Weighted clusters for the spin-1/2 Heisenberg model in a field on the stacked prismatic pentagonal lattice, J = (1, 1, 1, 1, 1), h = 0.8

Spins 1/2 sit on the infinite stacked prismatic pentagonal lattice (identical layers directly above each other). Its 3D cell has three sites (A, B1, B2), and B2(−1,0,0) is B2 shifted by (−1,0,0) cells. Each cell's eight bonds form five symmetry classes:
class 1, J₁ = 1: B1–B2, B1–B2(−1,0,0) (in a layer, making chains)
class 2, J₂ = 1: A–B1, A–B2(0,−1,0) (in a layer, making three-site paths)
class 3, J₃ = 1: A–A(1,0,0) (in a layer, making chains)
class 4, J₄ = 1: B1–B1(0,0,1), B2–B2(0,0,1) (between layers, making chains)
class 5, J₅ = 1: A–A(0,0,1) (between layers, making chains)
H = Σ J Sᵢ·Sⱼ − h Σ Sᶻᵢ counts each bond once, with h = 0.8 and ħ = 1. Bound the ground-state energy per site, e.

Bounds are rounded outwards (lower ones down, upper ones up), and the levels in the term-by-term sum down. Unless stated otherwise, gaps and percentages come from the printed numbers.

Let c₁, c₂, c₃, c₄, c₅ be the means of ⟨S·S⟩ over each class and m(A), m(B) those of ⟨Sᶻ⟩ over each letter's sites. Then e = (2/3)c₁ + (2/3)c₂ + (1/3)c₃ + (2/3)c₄ + (1/3)c₅ − (4/15)m(A) − (8/15)m(B). Let each bond take the field (2/15)|J| from an A site and 0.16 |J| from a B site. One bond splits by its total Sᶻ, with levels −0.75, 0.25, 0.09, 0.41 in classes 1 and 4; −0.25 ± √(0.5² + (1/75)²), 31/300, 119/300 in class 2; −0.75, 0.25, 7/60, 23/60 in classes 3 and 5. Term by term, e ≥ −2 × 0.75 − (2/3) × 0.7502 > −2.0002.

Any state bounds e from above. These repeat a unit along the given cell vectors, perhaps with commuting or disjoint gates on top, so that interval arithmetic can evaluate them on the infinite lattice.
optimized unit | repeated by | e ≤
twelve unentangled spins | (2,0,0) (1,−1,1) (0,0,2) | −0.6016
twelve spins with 32 commuting gates exp(−iθSᶻSᶻ), one a bond, in local axes | (2,0,0) (1,−1,1) (0,0,2) | −0.7301
one 12-site cluster | (2,0,0) (1,−1,1) (0,0,2) | −0.6848
one 12-site cluster joined by three 4-site gates | (2,0,0) (1,−1,1) (0,0,2) | −0.7287

For Anderson's cluster bound, spread one cell's total couplings, 2 for c₁, 2 for c₂, 1 for c₃, 2 for c₄, 1 for c₅, −0.8 for m(A) and −1.6 for m(B), over the matching terms in a cluster, to make an operator W. Averaged over its symmetry copies, ⟨W⟩ = 3e in the ground state, so e ≥ λ/3 for its lowest eigenvalue λ. The weights can be tuned, and other terms added with weights that cancel over equivalent places, since neither changes that average. These are three of 16 clusters tried with tuned weights, each the best trade-off of bound and simplicity in its size range, except II, picked as a weaker contrast:
I, B1 with its five neighbours and six further sites: B1, A, B2, B2(−1,0,0), B1(0,0,1), B1(0,0,−1), A(0,0,1), A(0,0,−1), B1(1,0,0), B1(−1,0,0), A(1,0,0), A(−1,0,0)
II, a class-2 bond with eight of its nine neighbours and two further sites: A, B1, A(0,0,1), A(0,0,−1), B1(0,0,1), B1(0,0,−1), B2, B2(−1,0,0), A(1,0,0), A(−1,0,0), B1(0,0,2), B1(0,0,−2)
III, B1 with its five neighbours and eight further sites: B1, A, B2, B2(−1,0,0), B1(0,0,1), B1(0,0,−1), A(0,0,1), A(0,0,−1), B1(1,0,0), B1(−1,0,0), A(1,0,0), A(−1,0,0), A(0,1,0), A(−1,1,0)

The table has certified lower bounds on e, with the number of free weights in brackets. The gap is from a row's best bound to the best trial state's energy, relative to that energy's magnitude, 0.7301.
cluster | sites | bonds by class | equal weights | tuned weights | added pair terms | added three-site terms | gap | seconds
I | 12 | 4+5+2+2+2 | −1.0461 | −0.9026 (8) | −0.8614 (24) | −0.8581 (65) | 18% | 10
II | 12 | 2+3+2+4+2 | −1.1051 | −0.9471 (7) | −0.8655 (21) | −0.8639 (62) | 18% | 14
III | 14 | 4+7+3+2+2 | −1.0434 | −0.8944 (11) | −0.8586 (43) | not run | 18% | 28
On I, tuned weights close 45% of the gap from −1.0461, added pair terms 13% and added three-site terms 1.0%.

Number the sites of III from 1 to 14. Each row's terms share its weight evenly.
for | terms | equal weight | mean in a ground state of that W | tuned weight
c₁ | 1–3, 1–4 | 1 | −0.126 | 1.65
c₁ | 3–9, 4–10 | 1 | −0.587 | 0.35
c₂ | 1–2 | 2/7 | −0.150 | 1.39
c₂ | 3–13, 4–14 | 4/7 | −0.151 | 0.22
c₂ | 5–7, 6–8 | 4/7 | −0.375 | 0.09
c₂ | 9–11, 10–12 | 4/7 | −0.326 | 0.3
c₃ | 2–11, 2–12 | 2/3 | −0.187 | 0.92
c₃ | 13–14 | 1/3 | −0.686 | 0.08
c₄ | 1–5, 1–6 | 2 | −0.470 | 2
c₅ | 2–7, 2–8 | 1 | −0.445 | 1
m(A) | 2 | −4/35 | −0.071 | −0.51
m(A) | 7, 8 | −8/35 | 0.006 | −0.18
m(A) | 11, 12 | −8/35 | 0.365 | −0.08
m(A) | 13, 14 | −8/35 | 0.011 | −0.03
m(B) | 1 | −8/35 | −0.081 | −0.94
m(B) | 3, 4 | −16/35 | 0.195 | −0.22
m(B) | 5, 6 | −16/35 | 0.113 | −0.37
m(B) | 9, 10 | −16/35 | −0.114 | −0.07
Equal weights let c₁ be −0.587 on 3–9 but −0.126 on the equivalent 1–3. Tuning gives these two terms the weights 0.18 and 0.83, and both means become −0.267 in a mixture of the tuned W's lowest states. For total Sᶻ = −1, 0, 1, 2, 3, W's lowest levels are −2.6385, −2.6833, −2.6842, −2.6487, −2.5707, and no other sector goes below the least of them. With these rounded weights, interval Cholesky factorization proves W ≥ −2.6842, so e ≥ −0.8948. The table's −0.8944 comes from a separate certificate, with the weights tuned to seven decimals.

That optimum still tells apart operators that the lattice makes equivalent. Added terms equalize the sets (a), (b) and (c) in turn, each the best of up to four tried, using seven of the 32 further free weights.
set | added terms | mean just before its turn | weight
(a) | SˣSˣ + SʸSʸ on 1–13, 1–14 | 0.065 | 0.013
(a) | SˣSˣ + SʸSʸ on 2–3, 2–4 | 0.116 | 0.471
(a) | SˣSˣ + SʸSʸ on 3–11, 4–12 | −0.054 | −0.528
(a) | SˣSˣ + SʸSʸ on 9–13, 10–14 | 0.090 | 0.044
(b) | Sᶻ₁Sᶻ₁₃, Sᶻ₁Sᶻ₁₄ | 0.041 | 0.14
(b) | Sᶻ₂Sᶻ₃, Sᶻ₂Sᶻ₄ | 0.075 | 0.361
(b) | Sᶻ₃Sᶻ₁₁, Sᶻ₄Sᶻ₁₂ | −0.063 | −0.514
(b) | Sᶻ₉Sᶻ₁₃, Sᶻ₁₀Sᶻ₁₄ | 0.022 | 0.013
(c) | SˣSˣ + SʸSʸ on 1–9, 1–10 | 0.029 | −0.273
(c) | SˣSˣ + SʸSʸ on 3–4 | 0.133 | 0.273
The 18 earlier weights are now 1.966, 0.034, 1.686, 0.139, 0.089, 0.086, 0.971, 0.029, 2, 1, −0.552, −0.191, −0.046, −0.011, −1.012, −0.204, −0.375, −0.009. With this rounding, W ≥ −2.6002, so e ≥ −0.8668, a gain of 0.028. With unrounded weights, the three steps bring 37%, 47% and 16% of the gain. The table's −0.8586 comes from a separate certificate, with all 43 free weights tuned to seven decimals.

The best lower bound is the table's entry for I with added three-site terms, whose certificate isn't printed. So −0.8581 ≤ e ≤ −0.7301, which is 0.1285 to 0.2565 below the unentangled state's −0.6016. Diagonalizing 15 sites with periods (2,0,−1) (1,0,2) (0,1,1) gives an uncertified −0.7205, which the upper bound rules out for the infinite lattice.
uncertified mean | optimum of cluster I | best trial state | difference × coefficient in e
c₁ | −0.2617 | −0.2552 | 0.0043
c₂ | −0.3090 | −0.2063 | 0.0685
c₃ | −0.2609 | −0.2065 | 0.0181
c₄ | −0.3487 | −0.3041 | 0.0297
c₅ | −0.3537 | −0.3009 | 0.0176
m(A) | 0.0352 | 0.0573 | −0.0059
m(B) | 0.0580 | 0.0663 | −0.0044
The last column adds up to 0.1279, which differs from cluster I's gap of 0.1280 owing to rounding.

Retuning cluster I, without added terms, at other values of h gives these bounds, beside some of its uncertified means:
h | e ≥ | m(A) | m(B)
0.2 | −0.8819 | 0.01 | 0.02
0.4 | −0.8866 | 0.03 | 0.03
0.6 | −0.8937 | 0.03 | 0.04
1 | −0.9140 | 0.05 | 0.07
1.2 | −0.9287 | 0.07 | 0.09
1.6 | −0.9653 | 0.09 | 0.12
Used as a trial state at another h, the original ground state has energy e + (−(1/3)m(A) − (2/3)m(B))(h − 0.8), which can't be below that row's bound. Since e ≤ −0.7301, h = 1.6 gives (1/3)m(A) + (2/3)m(B) ≤ (−0.9653 + 0.7301)/(−0.8) ≤ 0.294 and h = 0.2 gives (1/3)m(A) + (2/3)m(B) ≥ (−0.8819 + 0.7301)/0.6 ≥ −0.253.